# Onsager's bound, improved by the squares of the random-phase approximation: one C–S σ bond and three lone pairs of the methanethiolate ion with its C–S bond stretched to 2.45 Å

The methanethiolate ion (CH₃S⁻, SMILES C[S-]), with its C–S bond stretched from 1.80 to 2.45 Å. Its heavy atoms lie along y. We keep 8 electrons in 5 localized RHF/def2-SVP orbitals, and freeze the other 18. Filled in the mean field: 1 = s(S), 2 = σ(C–S), 3 = px(S), 4 = pz(S). Empty: 5 = σ*(C–S). The exchange integrals (pq|pq) listed below are rounded up, to keep the repulsion positive.

H = Σ h_pq E_pq + ½ Σ (pq|rs) (E_pq E_rs − δ_qr E_ps), where E_pq = a†_p↑ a_q↑ + a†_p↓ a_q↓. It is defined by these rounded integrals, in units of 5 millihartree, with h_pq = h_qp and (pq|rs) = (qp|rs) = (rs|pq). Any others are zero.
h11 = −657, h22 = −485, h33 = −549, h44 = −549, h55 = −483, h12 = −30, h15 = 18, h25 = 89
(11|11) = 104, (11|22) = 62, (11|33) = 92, (11|44) = 92, (11|55) = 77, (22|22) = 93, (22|33) = 60, (22|44) = 60, (22|55) = 83, (33|33) = 92, (33|44) = 82, (33|55) = 71, (44|44) = 92, (44|55) = 71, (55|55) = 86
(12|12) = 6, (13|13) = 21, (14|14) = 21, (15|15) = 13, (23|23) = 3, (24|24) = 3, (25|25) = 27, (34|34) = 6, (35|35) = 4, (45|45) = 4
(11|12) = −1, (11|15) = 4, (11|25) = −22, (22|12) = 6, (22|15) = −10, (22|25) = 13, (33|12) = 2, (33|15) = −1, (33|25) = −18, (44|12) = 2, (44|15) = −1, (44|25) = −18, (55|12) = 4, (55|15) = −6, (55|25) = 1
(12|15) = −8, (12|25) = −1, (13|23) = 1, (13|35) = −2, (14|24) = 1, (14|45) = −2, (15|25) = −2, (23|35) = −3, (24|45) = −3

Proved bounds are rounded outwards, the gaps between them come from the printed numbers, and a number after “at most” is rounded up. Means, estimates and other approximate numbers below are rounded one at a time, so a list of them can miss its exact total in the last digit, and one that shows as zero may just be small. The bounds and gains that are used to compare choices come from unrounded coefficients, so a proof with rounded ones can differ from them. Choices that are combined are tuned again together, so their gains do not simply add.

The aim is to bound the lowest energy E of 8 electrons from below, by writing H as nonnegative operators plus a one-electron operator. Write E12 for E_pq with p = 1 and q = 2, n1 = E11, T12 = E12 + E21 and |A|² = A†A.

## The repulsion as a sum of squares

Measure the densities from their mean-field values: δn1 = n1 − 2, δn2 = n2 − 2, δn3 = n3 − 2, δn4 = n4 − 2 and δn5 = n5. Let X_pq be δn_p for p = q and T_pq for p < q, and W = ½ Σ (pq|rs) X_pq X_rs, summed over p ≤ q and r ≤ s. Then H − W = Σ h_pq E_pq + J − S. Here J is the mean field's Hartree potential less its Hartree energy, and S = ½ Σ (pr|rq) E_pq is the self-interaction:
J = −2554 + 700 n1 + 550 n2 + 652 n3 + 652 n4 + 604 n5 + 18 T12 − 16 T15 − 90 T25
S = 82.5 n1 + 66 n2 + 63 n3 + 63 n4 + 67 n5 + 2.5 T12 − 3.5 T15

Completing the square in each X in turn (a Cholesky factorization) writes W as a sum of squares of Hermitian operators, whose weights are all positive: δn1 52, δn2 28, δn3 5.1, δn4 5.1, δn5 2.2, T12 2.1, T13 11, T14 11, T15 0.94, T23 1.5, T24 1.5, T25 3.1, T34 3.0, T35 0.48, T45 0.48. Dropping W, as Onsager did, leaves
H ≥ −2554 − 39.5 n1 − n2 + 40 n3 + 40 n4 + 54 n5 − 14.5 T12 + 5.5 T15 − T25
A one-electron operator is least when the lowest eigenvectors of its matrix are filled with two electrons each. Its eigenvalues, rounded down, are −44.6, 3.7, 40, 40 and 54.38, so E ≥ −2554 − 2·44.6 + 2·3.7 + 2·40 + 2·40 = −2475.8. Here and below, weights and slacks are shown rounded, but the weights' signs and the bounds on the eigenvalues were checked in exact arithmetic.

## A trial state

H is small enough to diagonalize numerically, so we use the ground state and its energy to choose a short trial state, allowing up to seven configurations and 26 determinants in all. For an upper bound, mix these configurations, where |↑↓222⟩ means a†_1↑ a†_2↓ a†_3↑ a†_3↓ a†_4↑ a†_4↓ a†_5↑ a†_5↓ acting on the vacuum, and so on:
φ1 = |22220⟩
φ2 = |20222⟩
φ3 = |02222⟩
φ4 = |↑↓222⟩ − |↓↑222⟩
φ5 = |↑222↓⟩ − |↓222↑⟩
φ6 = |22202⟩ + |22022⟩
The determinant |22220⟩ has the energy −2·657 − 2·485 − 2·549 − 2·549 + 104 + 93 + 92 + 92 + 4·62 + 4·92 + 4·92 + 4·60 + 4·60 + 4·82 − 2·6 − 2·21 − 2·21 − 2·3 − 2·3 − 2·6 = −2427. By the Slater–Condon rules, the lower triangle of ⟨φi|H + 2427|φj⟩ is
φ1: 0
φ2: 27, 127
φ3: 13, 6, 272
φ4: 4, −30, −16, 338
φ5: 6, 2, −14, −62, 262
φ6: 8, 6, 42, −4, 8, 184
Take ψ = 100 φ1 − 21 φ2 − 4 φ3 − 4 φ4 − 3 φ5 − 2 φ6. Then ⟨ψ|H + 2427|ψ⟩ = −69847 and ⟨ψ|ψ⟩ = 10515, so E ≤ −2427 − 69847/10515 ≤ −2433.64.

## Where the slack is

Dropping W treats every X as if it could stay at zero. But in |22220⟩ a transition density T_ia, from an orbital i to an emptier orbital a, has ⟨T_ia²⟩ = n_i − n_a, so the loss should be near ½ Σ (n_i − n_a)(ia|ia) = 13 + 27 + 4 + 4 = 48. The bounds are in fact about 42.16 apart, of which ⟨W⟩ in ψ is 36.98, and 5.18 is the one-electron operator's mean in ψ above its minimum.

## Squares that nearly vanish on the ground state

The de-excitation E_ia gives zero on the mean-field state, so a square built around it wastes little. With a little T_ia added, w E_ia + c T_ia = (w + c) E_ia + c E_ai has the form of an annihilation operator of the random-phase approximation. For any C = Σ c_pq X_pq and w > 0,
|w E_ia + C|²/w = w E_ai E_ia + ½ (T_ia C + C T_ia) + C²/w + ½ [E_ai − E_ia, C].
The two middle terms come out of W. The commutator is a one-electron operator, by [E_pq, E_rs] = δ_qr E_ps − δ_ps E_rq. The first term has to be paid for by the gap between the two orbitals' levels, which are the coefficients of n_i and n_a in the bound on H above. The operator E_ai E_ia is at most 2, and vanishes if a is empty or i is full, so for any split w = u + v with u, v ≥ 0,
2u (2 − n_i) + 2v n_a − w E_ai E_ia ≥ 0.
Subtracting this from H raises level i by 2u and lowers level a by 2v. For an estimate take C = c T_ia alone. It uses up the term ½ K T_ia² of W, where K = (ia|ia), when c + c²/w = K/2, and its commutator c (n_a − n_i) then gains c for each electron that i has more than a. The levels meet when 2w + 2c reaches their gap Δ, which gives c = KΔ/(2K + 2Δ).

| excitation i → a | K | Δ | c | w | estimated gain |
| --- | --- | --- | --- | --- | --- |
| 1 → 5 | 13 | 93.5 | 5.71 | 41.0 | 11.4 |
| 2 → 5 | 27 | 55 | 9.055 | 18.4 | 18.1 |
| 3 → 5 | 4 | 14 | 1.56 | 5.4 | 3.1 |
| 4 → 5 | 4 | 14 | 1.56 | 5.4 | 3.1 |

Excitations that share an orbital have to share its distance from the Fermi level, so begin with the best set that share none, leaving out any that gains under a tenth as much as the largest. That is 2 → 5 alone, for an estimated gain of 18.1. Once T_ia² is used up, W can stay positive only if its other terms with T_ia go too. So each further X_pq enters C with about (ia|pq)/(1 + 2c/w), less whatever any other squares already take of that coupling. Since all the levels have to fit around one Fermi level, we take w and its split into u and v from a numerical optimization of every coefficient, and then tune them to suit this rule for C.

For 2 → 5 take u = 11 and v = 0:
44 − 22 n2 − 11 E52E25 ≥ 0
|11 E25 + C25|²/11 ≥ 0, with C25 = 7.86 T25 − 9.1 δn1 + 5.3 δn2 − 7.4 δn3 − 7.4 δn4 + 0.4 δn5 − 0.4 T12 − 0.8 T15
½ [E52 − E25, C25] = −7.86 n2 + 7.86 n5 + 0.4 T12 − 0.2 T15 + 2.45 T25

Subtract all these nonnegative operators from H. An exact Cholesky factorization confirms that what remains of W is still a sum of squares. Its terms in the T_ia² are roughly
6.4 T15² + 0.024 T25² + 2.0 T35² + 2.0 T45²
Dropping it leaves
H ≥ −2598 − 39.5 n1 + 28.86 n2 + 40 n3 + 40 n4 + 46.14 n5 − 14.9 T12 + 5.7 T15 − 3.45 T25
Its eigenvalues, rounded down, are −42.88, 30.66, 40, 40 and 47.71, so E ≥ −2598 − 2·42.88 + 2·30.66 + 2·40 + 2·40 = −2462.44.

The lower bound is at most 28.80 below the upper bound. Evaluating each nonnegative part in ψ shows where that slack lies.

| part | slack |
| --- | --- |
| the bound on E52E25 | 0.96 |
| the square for 2 → 5 | 3.02 |
| what remains of W | 20.65 |
| the one-electron part | 4.16 |
| rounding of the total and of the rows above | 0.01 |

## What to add next

- A square for another excitation takes its exchange integral out of W, but competes for the same gaps.
- The bound on E_ai E_ia is loose when both electrons have moved from i to a. Squares of pair operators can put that slack to use. A plain square leaves a loss of K − 2c = K²/(K + Δ), which is roughly twice the pair's true correlation energy, so they should win back about half of that.
- Any sum q of the δn is an integer, so q(q + 1) ≥ 0 and q(q − 1) ≥ 0. Subtracting a multiple of the first spends some of W to lower those orbitals' levels, and of the second to raise them, which can leave more room for u and v.
- A leftover term in T_ia lets the one-electron part mix i and a without paying any repulsion. Centring the squares on another density adds that density's potential, which can cancel the term.

With every coefficient optimized numerically, the inequalities used so far would give about −2462.17. The table has a selection of candidates. The last column is how much each candidate would add to that, optimized in the same way (computed, not proved).

| candidate | evidence | gain |
| --- | --- | --- |
| a square for 1 → 5 | what remains of W's T15² term is 11.4 in ψ, and level 5 is now 85.6 above level 1 | 12.67 |
| a square for 3 → 5 | what remains of W's T35² term is 3.7 in ψ, and level 5 is now 6.1 above level 3 | 3.04 |
| a square for 4 → 5 | what remains of W's T45² term is 3.7 in ψ, and level 5 is now 6.1 above level 4 | 3.04 |
| pair squares for 2 → 5 | ½ K²/(K + Δ) ≈ 4.45 | 2.01 |
| an upward shift of levels 2 and 5 | now at 28.9 and 46.1 | 0.13 |
| a downward shift of level 3 | now at 40.0 | 0.00 |
| new centres | T25 has the coefficient −3.5, and level 5 is now 17.3 above level 2 | 4.17 |

Go through the best candidates in order of gain, keeping each that still adds enough to those already kept, up to three now and two more in a second and last round. What counts as enough is set afresh in each round, from its best gain and the distance to the upper bound. Take a square for 1 → 5, for a bound of about −2449.50. We also tried new centres, a square for 3 → 5 and a square for 4 → 5, each on top of that, but the gains were only 1.49, 1.06 and 1.06.

After that the others would add: a square for 3 → 5, 1.06; a square for 4 → 5, 1.06; pair squares for 2 → 5, 1.92; an upward shift of levels 2 and 5, 0.15; a downward shift of level 3, 0.00; new centres, 1.49.

Take pair squares for 2 → 5 as well, for a bound of about −2447.58.

## The improved proof

Start again from Onsager's form of H, with new weights and with operators D in place of the C. The weights are found as before, and the D follow the same rule as the C. With that rule and the rounding, the proof can fall short of the optimized bound.

With the pair operator P_p = a_p↓ a_p↑, the bound on E_ai E_ia still holds after subtracting 2u |P_i†|² + 2v |P_a|². Put in their place 2u |P_i† + t P_a†|² + 2v |P_a + t P_i|², which nearly vanish if −t is near the amplitude for moving the pair from i to a. Since 2 (P_a†P_i + P_i†P_a) = T_ia² − 2 E_ai E_ia + n_a − n_i, 2|P_i|² ≤ n_i and 2|P_a†|² ≤ 2 − n_a, that gives
2u (2 − n_i) + 2v n_a + ½ s (T_ia² + n_a − n_i) + u t² (2 − n_a) + v t² n_i − w E_ai E_ia ≥ 0,
where s = 2 (u + v) t and w = u + v + s. We round u t² and v t² up.

For 2 → 5 take u = 8.7, v = 0 and s = 5, so that t ≈ 0.29:
36.24 − 19.9 n2 + 1.78 n5 + 2.5 T25² − 13.7 E52E25 ≥ 0
|13.7 E25 + D25|²/13.7 ≥ 0, with D25 = 7.19 T25 − 10.7 δn1 + 6.1 δn2 − 8.8 δn3 − 8.8 δn4 + 0.4 δn5 − 0.7 T12 − 0.47 T15
½ [E52 − E25, D25] = −7.19 n2 + 7.19 n5 + 0.235 T12 − 0.35 T15 + 2.85 T25

For 1 → 5 take u = 20 and v = 0:
80 − 40 n1 − 20 E51E15 ≥ 0
|20 E15 + D15|²/20 ≥ 0, with D15 = 5.15 T15 + 2.2 δn1 − 6.3 δn2 − 1.1 δn3 − 1.1 δn4 − 3.9 δn5 − 5.3 T12 − 0.68 T25
½ [E51 − E15, D15] = −5.15 n1 + 5.15 n5 + 0.34 T12 + 3.05 T15 − 2.65 T25

Subtract all these nonnegative operators from H. An exact Cholesky factorization confirms that what remains of W is still a sum of squares. Its terms in the T_ia² are roughly
0.0078 T15² + 0.013 T25² + 2.0 T35² + 2.0 T45²
Dropping it leaves
H ≥ −2670.24 + 5.65 n1 + 26.09 n2 + 40 n3 + 40 n4 + 39.88 n5 − 15.075 T12 + 2.8 T15 − 1.2 T25
Its eigenvalues, rounded down, are −2.43, 33.24, 40, 40 and 40.8, so E ≥ −2670.24 − 2·2.43 + 2·33.24 + 2·40 + 2·40 = −2448.62.

The lower bound is at most 14.98 below the upper bound. Evaluating each nonnegative part in ψ shows where that slack lies.

| part | slack |
| --- | --- |
| the bound on E52E25 | 0.13 |
| the square for 2 → 5 | 1.55 |
| the bound on E51E15 | 0.12 |
| the square for 1 → 5 | 2.11 |
| what remains of W | 8.62 |
| the one-electron part | 2.45 |

## Result

So −2448.62 ≤ E ≤ −2433.64 is proved for this Hamiltonian. The window is 14.98 wide (about 75 millihartree), against the 6.64 by which the upper bound lies below the mean-field determinant. Diagonalizing in floating point gives E ≈ −2433.74, which isn't part of the proof.

# The same method for 4 electrons in 4 orbitals of methyl isocyanate

Methyl isocyanate (C₂H₃NO, SMILES CN=C=O, with its heavy atoms numbered from the left). Its heavy atoms lie in the xy plane. Bond lengths in Å: N–C3 1.19; C3–O 1.16. We keep 4 electrons in 4 localized RHF/6-31G* orbitals, and freeze the other 26. Filled in the mean field: 1 = π(C3–O), 2 = πz(N–C3). Empty: 3 = πz*(N–C3–O), 4 = π*(N–C3–O).

H = Σ h_pq E_pq + ½ Σ (pq|rs) (E_pq E_rs − δ_qr E_ps), where E_pq = a†_p↑ a_q↑ + a†_p↓ a_q↓. It is defined by these rounded integrals, in units of 10 millihartree, with h_pq = h_qp and (pq|rs) = (qp|rs) = (rs|pq). Any others are zero.
h11 = −179, h22 = −165, h33 = −134, h44 = −134, h23 = 6
(11|11) = 67, (11|22) = 28, (11|33) = 43, (11|44) = 47, (22|22) = 58, (22|33) = 47, (22|44) = 43, (33|33) = 53, (33|44) = 49, (44|44) = 54
(13|13) = 1, (14|14) = 10, (23|23) = 11, (24|24) = 1, (34|34) = 2
(11|14) = 12, (11|23) = −7, (22|14) = −6, (22|23) = 8, (33|14) = −3, (33|23) = −3, (44|14) = −3, (44|23) = −4

The aim is to bound the lowest energy E of 4 electrons from below, by writing H as nonnegative operators plus a one-electron operator.

## The repulsion as a sum of squares

Measure the densities from their mean-field values: δn1 = n1 − 2, δn2 = n2 − 2, δn3 = n3 and δn4 = n4. Then H − W = Σ h_pq E_pq + J − S.
J = −362 + 190 n1 + 172 n2 + 180 n3 + 180 n4 + 12 T14 + 2 T23
S = 39 n1 + 35 n2 + 33.5 n3 + 33.5 n4 + 4.5 T14 + 2.5 T23

Completing the square in each X in turn (a Cholesky factorization) writes W as a sum of squares of Hermitian operators, whose weights are all positive: δn1 34, δn2 23, δn3 3.6, δn4 3.4, T13 0.50, T14 0.64, T23 1.7, T24 0.50, T34 1.0. Dropping W, as Onsager did, leaves
H ≥ −362 − 28 n1 − 28 n2 + 12.5 n3 + 12.5 n4 + 7.5 T14 + 5.5 T23
Its eigenvalues, rounded down, are −29.35, −28.74, 13.23 and 13.84, so E ≥ −362 − 2·29.35 − 2·28.74 = −478.18.

## A trial state

H is small enough to diagonalize numerically, so we use the ground state and its energy to choose a short trial state, allowing up to seven configurations and 26 determinants in all. For an upper bound, mix these configurations, where |↑20↓⟩ means a†_1↑ a†_2↑ a†_2↓ a†_4↓ acting on the vacuum, and so on:
φ1 = |2200⟩
φ2 = |2020⟩
φ3 = |0202⟩
φ4 = |↑20↓⟩ − |↓20↑⟩
φ5 = |2↑↓0⟩ − |2↓↑0⟩
The determinant |2200⟩ has the energy −2·179 − 2·165 + 67 + 58 + 4·28 = −451. By the Slater–Condon rules, the lower triangle of ⟨φi|H + 451|φj⟩ is
φ1: 0
φ2: 11, 115
φ3: 10, 0, 135
φ4: 0, 0, −30, 128
φ5: 0, −22, 0, 0, 120
Take ψ = 50 φ1 − 5 φ2 − 4 φ3 − φ4 − φ5. Then ⟨ψ|H + 451|ψ⟩ = −4677 and ⟨ψ|ψ⟩ = 2545, so E ≤ −451 − 4677/2545 ≤ −452.83.

## Where the slack is

Dropping W treats every X as if it could stay at zero. But in |2200⟩ a transition density T_ia, from an orbital i to an emptier orbital a, has ⟨T_ia²⟩ = n_i − n_a, so the loss should be near ½ Σ (n_i − n_a)(ia|ia) = 1 + 10 + 11 + 1 = 23. The bounds are in fact about 25.35 apart, of which ⟨W⟩ in ψ is 20.72, and 4.62 is the one-electron operator's mean in ψ above its minimum. Rounding accounts for the remaining 0.01.

## Squares that nearly vanish on the ground state

| excitation i → a | K | Δ | c | w | estimated gain |
| --- | --- | --- | --- | --- | --- |
| 1 → 3 | 1 | 40.5 | 0.5 | 19.8 | 1.0 |
| 1 → 4 | 10 | 40.5 | 4.01 | 16.2 | 8.0 |
| 2 → 3 | 11 | 40.5 | 4.33 | 15.9 | 8.7 |
| 2 → 4 | 1 | 40.5 | 0.5 | 19.8 | 1.0 |

Excitations that share an orbital have to share its distance from the Fermi level, so begin with the best set that share none, leaving out any that gains under a tenth as much as the largest. That is 1 → 4 and 2 → 3, for an estimated gain of 16.7. Once T_ia² is used up, W can stay positive only if its other terms with T_ia go too. So each further X_pq enters C with about (ia|pq)/(1 + 2c/w), less whatever any other squares already take of that coupling.

For 1 → 4 take u = 6.3 and v = 4.8:
25.2 − 12.6 n1 + 9.6 n4 − 11.1 E41E14 ≥ 0
|11.1 E14 + C14|²/11.1 ≥ 0, with C14 = 3.73 T14 + 7.2 δn1 − 3.6 δn2 − 1.8 δn3 − 1.8 δn4
½ [E41 − E14, C14] = −3.73 n1 + 3.73 n4 + 4.5 T14

For 2 → 3 take u = 6.1 and v = 5.5:
24.4 − 12.2 n2 + 11 n3 − 11.6 E32E23 ≥ 0
|11.6 E23 + C23|²/11.6 ≥ 0, with C23 = 4.07 T23 − 4.1 δn1 + 4.7 δn2 − 1.8 δn3 − 2.4 δn4
½ [E32 − E23, C23] = −4.07 n2 + 4.07 n3 + 3.25 T23

Subtract all these nonnegative operators from H. An exact Cholesky factorization confirms that what remains of W is still a sum of squares. Its terms in the T_ia² are roughly
0.50 T13² + 0.017 T14² + 0.0020 T23² + 0.50 T24²
Dropping it leaves
H ≥ −411.6 − 11.67 n1 − 11.73 n2 − 2.57 n3 − 0.83 n4 + 3 T14 + 2.25 T23
Its eigenvalues, rounded down, are −12.45, −12.26, −2.05 and −0.06, so E ≥ −411.6 − 2·12.45 − 2·12.26 = −461.02.

The lower bound is at most 8.19 below the upper bound.

| part | slack |
| --- | --- |
| the bound on E41E14 | 0.14 |
| the square for 1 → 4 | 1.53 |
| the bound on E32E23 | 0.23 |
| the square for 2 → 3 | 1.34 |
| what remains of W | 2.37 |
| the one-electron part | 2.58 |

## What to add next

With every coefficient optimized numerically, the inequalities used so far would give about −460.38. The table has a selection of candidates. The last column is how much each candidate would add to that, optimized in the same way (computed, not proved).

| candidate | evidence | gain |
| --- | --- | --- |
| a square for 1 → 3 | what remains of W's T13² term is 1.0 in ψ, and level 3 is now 9.1 above level 1 | 0.52 |
| a square for 2 → 4 | what remains of W's T24² term is 1.0 in ψ, and level 4 is now 10.9 above level 2 | 0.51 |
| pair squares for 1 → 4 | ½ K²/(K + Δ) ≈ 0.99 | 1.76 |
| pair squares for 2 → 3 | ½ K²/(K + Δ) ≈ 1.17 | 1.56 |
| a downward shift of levels 1 and 4 | now at −11.7 and −0.8 | 0.00 |
| an upward shift of levels 2 and 3 | now at −11.7 and −2.6 | 0.00 |
| new centres | T14 has the coefficient 3.0, and level 4 is now 10.8 above level 1 | 2.92 |

Take new centres, pair squares for 1 → 4 and pair squares for 2 → 3, for a bound of about −455.74.

After that the others would add: a square for 1 → 3, 0.67; a square for 2 → 4, 0.67; a downward shift of levels 1 and 4, 0.00; an upward shift of levels 2 and 3, 0.00.

Take a square for 1 → 3 and a square for 2 → 4 as well, for a bound of about −454.43.

## The improved proof

Start again from Onsager's form of H, with new weights and with operators D in place of the C.

For 1 → 4 take u = 7, v = 6.8 and s = 4.1, so that t ≈ 0.15:
28.32 − 15.89 n1 + 15.49 n4 + 2.05 T14² − 17.9 E41E14 ≥ 0
|17.9 E14 + D14|²/17.9 ≥ 0, with D14 = 2.57 T14 + 9.3 δn1 − 4.7 δn2 − 2.3 δn3 − 2.3 δn4
½ [E41 − E14, D14] = −2.57 n1 + 2.57 n4 + 5.8 T14

For 2 → 3 take u = 7.2, v = 7.4 and s = 4.2, so that t ≈ 0.14:
29.1 − 16.34 n2 + 16.75 n3 + 2.1 T23² − 18.8 E32E23 ≥ 0
|18.8 E23 + D23|²/18.8 ≥ 0, with D23 = 2.93 T23 − 5.3 δn1 + 6.1 δn2 − 2.3 δn3 − 3 δn4
½ [E32 − E23, D23] = −2.93 n2 + 2.93 n3 + 4.2 T23

For 1 → 3 take u = 1.2 and v = 0.3:
4.8 − 2.4 n1 + 0.6 n3 − 1.5 E31E13 ≥ 0
|1.5 E13 + D13|²/1.5 ≥ 0, with D13 = 0.39 T13
½ [E31 − E13, D13] = −0.39 n1 + 0.39 n3

For 2 → 4 take u = 0.3 and v = 1.2:
1.2 − 0.6 n2 + 2.4 n4 − 1.5 E42E24 ≥ 0
|1.5 E24 + D24|²/1.5 ≥ 0, with D24 = 0.39 T24
½ [E42 − E24, D24] = −0.39 n2 + 0.39 n4

To recentre, replace each X by X − x in the D and in what remains of W, and each E_ia in its square by E_ia − x_ia/2. These squares stay nonnegative, and the commutators don't change. The x are tuned numerically along with the weights, and x_ia tends to have the opposite sign to the leftover coefficient of T_ia:
−0.04 for δn1, −0.04 for δn2, 0.04 for δn3, 0.04 for δn4, −0.08 for T14, −0.06 for T23
The old squares minus the new ones is linear in the X, and joins the one-electron part. It is Σ (pq|rs) x_pq (X_rs − ½ x_rs) + ½ Σ (w − 2s) x_ia (T_ia − ½ x_ia). That comes to
1.00492 − 0.74 n1 + 0.16 n2 + 0.9 n3 + n4 − 1.668 T14 − 1.292 T23

Subtract all these nonnegative operators from H. An exact Cholesky factorization confirms that what remains of W is still a sum of squares. Its terms in the T_ia² are roughly
0.0086 T13² + 0.011 T14² + 0.013 T23² + 0.0086 T24²
Dropping it leaves
H ≥ −424.41508 − 7.49 n1 − 7.58 n2 − 7.27 n3 − 7.35 n4 + 0.032 T14 + 0.008 T23
Its eigenvalues, rounded down, are −7.59, −7.5, −7.35 and −7.27, so E ≥ −424.41508 − 2·7.59 − 2·7.5 = −454.59508.

The lower bound is at most 1.77 below the upper bound.

| part | slack |
| --- | --- |
| the bound on E41E14 | 0.16 |
| the square for 1 → 4 | 0.33 |
| the bound on E32E23 | 0.08 |
| the square for 2 → 3 | 0.22 |
| the bound on E31E13 | 0.04 |
| the square for 1 → 3 | 0.20 |
| the bound on E42E24 | 0.04 |
| the square for 2 → 4 | 0.20 |
| what remains of W | 0.44 |
| the one-electron part | 0.05 |
| rounding of the total and of the rows above | 0.01 |

## Result

So, rounding outwards, −454.60 ≤ E ≤ −452.83 is proved for this Hamiltonian. The window is 1.77 wide (about 18 millihartree), against the 1.83 by which the upper bound lies below the mean-field determinant. Diagonalizing in floating point gives E ≈ −452.88, which isn't part of the proof.